Enclosing the natural occupation numbers of 1-methylpyrrole

1-Methylpyrrole, C₅H₇N, has the SMILES Cn1cccc1, whose order numbers its heavy atoms. Its heavy atoms are held planar, with these (x, y, z) in Å and their images under x → −x: C1 (0, 0.01, 1.88), N2 (0, 0, 0.43), C3 (0, 1.12, −0.37), C4 (0, 0.71, −1.69), C5 (0, −0.71, −1.69), C6 (0, −1.12, −0.37), H on C1 (−0.89, 0.51, 2.27), H on C1 (0, −1.03, 2.24). The other hydrogens lie on the outer bisectors, with C–H = 1.09 Å. π means odd in x. Ĥ is the Coulomb Hamiltonian of 8 π electrons (36 more are frozen) in 7 orbitals: π₁² π₂² π₃² π₄² of Hartree–Fock (RHF) in cc-pVDZ, and the 3 virtual π combinations closest to the STO-3G space. Its rounded integrals define a finite-basis problem, not the continuum one. Energies are in mEh, with totals counted from E(RHF) = −247.857 Eh. The Fock levels are π₁ −630 (36% on C1), π₂ −517, π₃ −328 (33% on N2), π₄ −288, π₅ 292 (31% each on C3 and C6), π₆ 378 and π₇ 635 (49% on H). Percentages are uncertified weights of orbitals on atoms (all H together) and, below, of vectors in excitations i → a of the RHF determinant (only the largest are listed).

ψ is the lowest of 490 ¹A′ states (in Cs), and n₁ ≥ … ≥ n₇ are the eigenvalues of its spin-summed one-electron density matrix. Given sharp floors L under its energy and β under the next level, bound them from the energies E and occupations of trial states φ: configuration interaction truncated by excitation rank. Bounds are rounded outwards. Widths are taken from the printed bounds; other table entries, intermediate steps and diagnostics use unrounded values.

As an exception, sums of occupations come from their rounded bounds. The margin (±) from Weyl's inequality is rounded up.

The second ¹A′ level (48% π₃ → π₅), rounded down, is β = 262. A verified Cholesky factorization of Ĥ − β plus a rank-one term proves that only ψ lies below it (this step needs the whole matrix, and is not timed below). A converged Temple bound gives L ≈ −55.0632. By Eckart, the angle between φ and ψ has sin²θ ≤ (E − L)/(β − L). Half of any orbital's occupation is a probability, sin²α, and no measurement separates two states by more than their angle, so α moves by at most θ. By min–max this holds for each n_k.

CISD lies 1.7829 above L, so θ ≤ arcsin √(1.7829/317.063) ≈ 0.07506. Its n₅ = 0.0589 has α = 0.1724, so ψ's lies between 2 sin²(0.1724 − θ) and 2 sin²(0.1724 + θ), in [0.018, 0.121]. Its n₄ = 1.9457 has α = 1.4052, so ψ's lies between 2 sin²(1.4052 − θ) and 2 sin²(1.4052 + θ), in [1.886, 1.984]. Weyl's inequality with the trace distance gives only n₅ = 0.0589 ± 0.150, which does not even prove it positive. The last column divides by the uncertified true n₅ = 0.0643.
φ | dimension | ms to find φ | E − L | θ ≤ | true θ (uncertified) | n₄ of φ | of ψ | n₅ of φ | of ψ | width/n₅
RHF | 1 | <0.1 | 55.1 | 0.430 | 0.25 | 2 | [1.652, 2] | 0 | [0, 0.348] | 5.4
CISD | 91 | 0.4 | 1.78 | 0.0751 | 0.033 | 1.9457 | [1.886, 1.984] | 0.0589 | [0.018, 0.121] | 1.6
CISDT | 255 | 2 | 1.62 | 0.0715 | 0.031 | 1.9454 | [1.889, 1.983] | 0.0593 | [0.020, 0.118] | 1.5
CISDTQ | 420 | 6 | 0.0125 | 0.00628 | 0.0020 | 1.9406 | [1.9362, 1.9449] | 0.0643 | [0.0599, 0.0688] | 0.14
CISDTQ5 | 480 | 9 | 0.00953 | 0.00549 | 0.0017 | 1.9406 | [1.9368, 1.9443] | 0.0643 | [0.0604, 0.0682] | 0.12

With CISDTQ5's θ ≤ 0.00549:
occupation | φ's natural orbital | in φ | α | in ψ
n₁ | 95% π₁ | 1.9905 | 1.5017 | [1.9889, 1.9920]
n₂ | 75% π₂ | 1.9868 | 1.4894 | [1.9849, 1.9885]
n₃ | 79% π₃ | 1.9604 | 1.4297 | [1.9573, 1.9635]
n₄ | 100% π₄ | 1.9406 | 1.3976 | [1.9368, 1.9443]
n₅ | 99% π₅ | 0.0643 | 0.1802 | [0.0604, 0.0682]
n₆ | 100% π₆ | 0.0470 | 0.1538 | [0.0436, 0.0504]
n₇ | 99% π₇ | 0.0105 | 0.0724 | [0.0089, 0.0122]

The weak occupations, from n₅ on, add up to [0.112, 0.131], while 8 less the others gives [0.111, 0.133]. Between 0.02 and 1.98, a common rule for choosing active orbitals, lie n₃ to n₆, and provably no others. Lowering L by 0.1 would widen n₅ to [0.051, 0.079], by 1 to [0.030, 0.110] and by 10 to [0, 0.244].

Varying C1–N2 (moving its two sides rigidly), with new orbitals, CISDTQ5 gives:
C1–N2 | E − L | β − L | θ ≤ | n₄ of φ | of ψ | n₅ of φ | of ψ
1.30 Å | 0.00931 | 313 | 0.00546 | 1.9397 (π₄) | [1.9358, 1.9434] | 0.0653 (π₅) | [0.0614, 0.0693]
1.45 Å | 0.00953 | 317 | 0.00549 | 1.9406 (π₄) | [1.9368, 1.9443] | 0.0643 (π₅) | [0.0604, 0.0682]
1.60 Å | 0.00964 | 319 | 0.00550 | 1.9414 (π₄) | [1.9376, 1.9451] | 0.0635 (π₅) | [0.0597, 0.0675]
1.70 Å | 0.00967 | 320 | 0.00550 | 1.9420 (π₄) | [1.9382, 1.9457] | 0.0631 (π₅) | [0.0592, 0.0670]